The second gap of the optical superlattice −2.5 cos 2x − 2.5 cos 8x

An atom on the infinite line has H = −d²/dx² + V with V = −2.5 cos 2x − 2.5 cos 8x, of period π, in recoil units. Bound the gap between bands 2 and 3.

Bounds are rounded outwards (lower ones down, upper ones up). Percentages, and bounds on the gap for this V, come from the printed numbers.

V is even, so by Floquet theory gap n lies between the levels aₙ and bₙ that grow out of cos nx and sin nx. Here they are a₂ and b₂, of period π. Adding the amplitudes gives V ≥ v = −5.

a₂ is the second level among 1, cos 2x, cos 4x, …, where
V × 1 = −2.5 cos 2x − 2.5 cos 8x
V cos 2x = −1.25 − 1.25 cos 4x − 1.25 cos 6x − 1.25 cos 10x
V cos 4x = −1.25 cos 2x − 1.25 cos 4x − 1.25 cos 6x − 1.25 cos 12x
V cos 6x = −1.25 cos 2x − 1.25 cos 4x − 1.25 cos 8x − 1.25 cos 14x
Twice the mean of f(H − E)g, for f and g up to cos 6x, is the matrix

  [−2E, −2.5, 0, 0]
  [−2.5, 4 − E, −1.25, −1.25]
  [0, −1.25, 14.75 − E, −1.25]
  [0, −1.25, −1.25, 36 − E]

At E = 4.483 its pivots in Gaussian elimination (exact in sign) are −8.97, 0.214, 2.97 and −0.403. As two are negative, min–max gives a₂ < 4.483. On the omitted waves H − E ≥ q² + v − E, where q ≥ 8 is the wave number. So the Schur complement is at least the matrix minus Σ uuᵀ/(q² + v − E), with u each wave's column of couplings. For the lower bound take E = 4.461:

omitted | u | denominator
cos 8x | (−2.5, 0, 0, −1.25) | 64 − 5 − 4.461 = 54.539
cos 10x | (0, −1.25, 0, 0) | 100 − 5 − 4.461 = 90.539
cos 12x | (0, 0, −1.25, 0) | 144 − 5 − 4.461 = 134.539
cos 14x | (0, 0, 0, −1.25) | 196 − 5 − 4.461 = 186.539

The entries that change are
(1, 1): −8.922 − 6.25/54.539 ≈ −9.0365969
(1, 4): 0 − 3.125/54.539 ≈ −0.0572984
(2, 2): −0.461 − 1.5625/90.539 ≈ −0.4782578
(3, 3): 10.289 − 1.5625/134.539 ≈ 10.2773863
(4, 4): 31.539 − 1.5625/54.539 − 1.5625/186.539 ≈ 31.5019745

The pivots become −9.04, 0.213, 2.95 and 0.0257. As only one is negative, a₂ ≥ 4.461.

b₂ is the lowest level among sin 2x, sin 4x, sin 6x, …, where
V sin 2x = −1.25 sin 4x + 1.25 sin 6x − 1.25 sin 10x
V sin 4x = −1.25 sin 2x + 1.25 sin 4x − 1.25 sin 6x − 1.25 sin 12x
V sin 6x = 1.25 sin 2x − 1.25 sin 4x − 1.25 sin 8x − 1.25 sin 14x
V sin 8x = −1.25 sin 6x − 1.25 sin 10x − 1.25 sin 16x
Up to sin 8x the matrix is

  [4 − E, −1.25, 1.25, 0]
  [−1.25, 17.25 − E, −1.25, 0]
  [1.25, −1.25, 36 − E, −1.25]
  [0, 0, −1.25, 64 − E]

At E = 3.844 its pivots are 0.156, 3.39, −0.528 and 63.1. As one is negative, b₂ < 3.844. For the lower bound take E = 3.826:

omitted | u | denominator
sin 10x | (−1.25, 0, 0, −1.25) | 100 − 5 − 3.826 = 91.174
sin 12x | (0, −1.25, 0, 0) | 144 − 5 − 3.826 = 135.174
sin 14x | (0, 0, −1.25, 0) | 196 − 5 − 3.826 = 187.174
sin 16x | (0, 0, 0, −1.25) | 256 − 5 − 3.826 = 247.174

The entries that change are
(1, 1): 0.174 − 1.5625/91.174 ≈ 0.1568624
(1, 4): 0 − 1.5625/91.174 ≈ −0.0171376
(2, 2): 13.424 − 1.5625/135.174 ≈ 13.4124408
(3, 3): 32.174 − 1.5625/187.174 ≈ 32.1656522
(4, 4): 60.174 − 1.5625/91.174 − 1.5625/247.174 ≈ 60.1505410

The pivots become 0.157, 3.45, 0.220 and 57.5. As none is negative, b₂ ≥ 3.826.

So 0.617 ≤ a₂ − b₂ ≤ 0.657. With other numbers of waves in each sector:

waves | b₂ | a₂ | uncertainty/gap | time
2 | [3.818, 3.884] | [4.39, 4.67] | 54% | 3 ms
3 | [3.826, 3.844] | [4.449, 4.536] | 17% | 3 ms
4 | [3.826, 3.844] | [4.461, 4.483] | 6.3% | 2 ms
5 | [3.82711, 3.82725] | [4.461, 4.477] | 2.5% | 2 ms
6 | [3.827119, 3.827130] | [4.46260, 4.46282] | 0.036% | 2 ms
7 | [3.82711940, 3.82712025] | [4.462611, 4.462628] | 0.0028% | 2 ms
8 | [3.82711940, 3.82712025] | [4.4626117, 4.4626131] | 0.00035% | 2 ms

The gap therefore lies in [0.63549145, 0.63549370]. Against a₂ ≈ 4.46261, the upper bound from four waves, 4.48233, is 0.01972 too high and the lower one, 4.46104, is 0.00157 too low. Using the smallest denominator throughout would leave it 0.01156 too low. Aronszajn's projection of V − v on the same waves leaves it 0.00146 too low.

Perturbatively, a₂ − b₂ is about twice the amplitude for scattering from wave number −2 to 2. Keeping only forward steps:
−2 → 0 → 2: (−1.25)×(−1.25)/4 ≈ 0.3906
Twice that is about 0.781, which is 1.23 times the true value.

Changing one amplitude:

amplitude of cos 8x | a₂ − b₂
2.5 | [0.726, 0.727]
0 | [0.679, 0.680]
−1.25 | [0.656, 0.657]
−2.5 | [0.635, 0.636]
−5 | [0.595, 0.596]
−7.5 | [0.557, 0.558]